Ranking five arrangements of two electrons on charges 3/2, 1 and 3/2 at R = 1.25 bohr

Two electrons (three for doublets and quartets) move in the continuum around fixed charges Z = 3/2, 3/2 and 1. In atomic units Ĥ is the sum of h = −∇²/2 − ΣZ/r for each electron and the Coulomb energies among the electrons and among the centres. With R = 1.25, the shapes are:
(a) X(1), X(2) and X(3) lie on a line in that order, with spacing R, with charges (3/2, 1, 3/2) (D∞h)
(b) X(1), X(2) and X(3) lie on a line in that order, with spacing R, with charges (3/2, 3/2, 1) (C∞v)
(c) X(1) and X(3) are each a distance R from X(2), at an angle of 90°, with charges (3/2, 1, 3/2) (C2v, in the yz plane)
(d) X(1) and X(3) are each a distance R from X(2), at an angle of 120°, with charges (3/2, 1, 3/2) (C2v, in the yz plane)
(e) X(1), X(2) and X(3) form an equilateral triangle of side R, with charges (3/2, 3/2, 1) (C2v, in the yz plane)
How are their lowest singlets, triplets, doublets and quartets ordered?

Bounds are rounded outwards (lower ones down, upper ones up). Widths come from the printed bounds.

Each shape's own Coulomb energy, and certified bounds on its lowest one-electron levels, are:

shape | centres' energy | lower bounds on the levels of h
(a) | 2·(3/2)/1.25 + (9/4)/2.5 = 3.3 | 1σg −2.8731, 1σu −2.3055, 1πu −1.3705
(b) | (3/2)/1.25 + (9/4)/1.25 + (3/2)/2.5 = 3.6 | 1σ −3.1716, 2σ −2.2066, 1π −1.4381
(c) | 2·(3/2)/1.25 + (9/4)/1.768 ≈ 3.673 | 1a₁ −3.1406, 1b₂ −2.2755, 2a₁ −1.7138
(d) | 2·(3/2)/1.25 + (9/4)/2.165 ≈ 3.439 | 1a₁ −2.9770, 1b₂ −2.3025, 2a₁ −1.5696
(e) | 2·(3/2)/1.25 + (9/4)/1.25 = 4.2 | 1a₁ −3.464, 1b₂ −2.166, 2a₁ −1.897

The electrons' repulsion is positive, so filling those levels gives a lower bound, called bare. Bazley's bound restores part of the repulsion, by the Cauchy–Schwarz inequality 1/r₁₂ ≥ (Q r₁₂ Q)⁻¹ on a set Q of orbital pairs. Correlated Gaussians give the upper bound. If that lies below Bazley's bound ρ on the next level of the same symmetry (or a later one, if several are treated together), their residual, weighted by the inverse kinetic energy, gives a third lower bound (Temple and Lehmann). The lowest singlet has no node and so is totally symmetric, while for other spins the lower bounds are taken over every symmetry and Gaussians are tried in the likeliest. The leading configurations' weights are uncertified. Energies below include the centres' own, unrounded. Each enclosure's width is divided by the difference between the table's highest and lowest upper bounds, and braces group overlapping enclosures.

singlet | lowest found | bare | Bazley | best enclosure | width
(a) | ¹Σg⁺ (1σg)² 93% | −2.447 | −1.714 | [−1.69286684, −1.69286405] | 0.0022%
(b) | ¹Σ⁺ (1σ)² 95% | −2.744 | −1.859 | [−1.8220819, −1.8220602] | 0.017%
(c) | ¹A₁ (1a₁)² 96% | −2.609 | −1.788 | [−1.75560343, −1.75559720] | 0.0048%
(d) | ¹A₁ (1a₁)² 95% | −2.515 | −1.748 | [−1.72120107, −1.72119524] | 0.0045%
(e) | ¹A₁ (1a₁)² 97% | −2.728 | −1.799 | [−1.75699346, −1.75698805] | 0.0042%

So (b) < (e) < (c) < (d) < (a), with (b) the lowest of these by at least 0.06506674. Of 10 comparisons with the upper bounds, the bare bounds settle 0, Bazley's 9 and the best 10. Without the centres' energy the order is (e) < (c) < (b) < (d) < (a).

triplet | lowest found | bare | Bazley | best enclosure | width
(a) | ³Σu⁺ 1σg 1σu 98% | −1.879 | −1.393 | [−1.38783050, −1.38782881] | 0.00028%
(b) | ³Σ⁺ 1σ 2σ 98% | −1.779 | −1.216 | [−1.2082986, −1.2082608] | 0.0064%
(c) | ³B₂ 1a₁ 1b₂ 99% | −1.744 | −1.183 | [−1.17297425, −1.17296745] | 0.0011%
(d) | ³B₂ 1a₁ 1b₂ 99% | −1.841 | −1.323 | [−1.31593453, −1.31592945] | 0.00085%
(e) | ³B₂ 1a₁ 1b₂ 98% | −1.430 | −0.804 | [−0.7929650, −0.7929504] | 0.0025%

So (a) < (d) < (b) < (c) < (e), with (a) the lowest of these by at least 0.07189428. Of 10 comparisons with the upper bounds, the bare bounds settle 0, Bazley's 10 and the best 10. Without the centres' energy the order is (e) < (c) < (b) < (d) < (a).

doublet | lowest found | bare | Bazley | best enclosure | width
(a) | ²Σu⁺ | −4.752 | −2.867 | [−2.81706, −2.81589] | 0.46%
(b) | ²Σ⁺ | −4.950 | −2.851 | [−2.8043, −2.7926] | 4.6%
(c) | ²B₂ | −4.884 | −2.808 | [−2.7546, −2.7418] | 5.0%
(d) | ²B₂ | −4.818 | −2.854 | [−2.80425, −2.79612] | 3.2%
(e) | ²B₂ | −4.894 | −2.634 | [−2.5862, −2.5612] | 9.8%

So (a) < {(b), (d)} < (c) < (e), with (a) the lowest of these by at least 0.01159. Of 10 comparisons with the upper bounds, the bare bounds settle 0, Bazley's 5 and the best 9. Without the centres' energy the order is (e) < (c) < (b) < (d) < (a).

quartet | lowest found | bare | Bazley | best enclosure | width
(a) | ⁴Πg | −3.250 | −1.884 | [−1.884, −1.8733] | 3.2%
(b) | ⁴Σ⁺ | −3.217 | −1.751 | [−1.751, −1.7365] | 4.4%
(c) | ⁴B₂ | −3.458 | −1.859 | [−1.859, −1.8363] | 6.8%
(d) | ⁴B₂ | −3.410 | −1.915 | [−1.915, −1.8983] | 5.0%
(e) | ⁴B₂ | −3.327 | −1.593 | [−1.593, −1.5667] | 7.9%

So (d) < (a) < (c) < (b) < (e), with (d) the lowest of these by at least 0.0143. Of 10 comparisons with the upper bounds, the bare bounds settle 0, Bazley's 10 and the best 10. Without the centres' energy the order is (e) < (c) < {(d), (b)} < (a).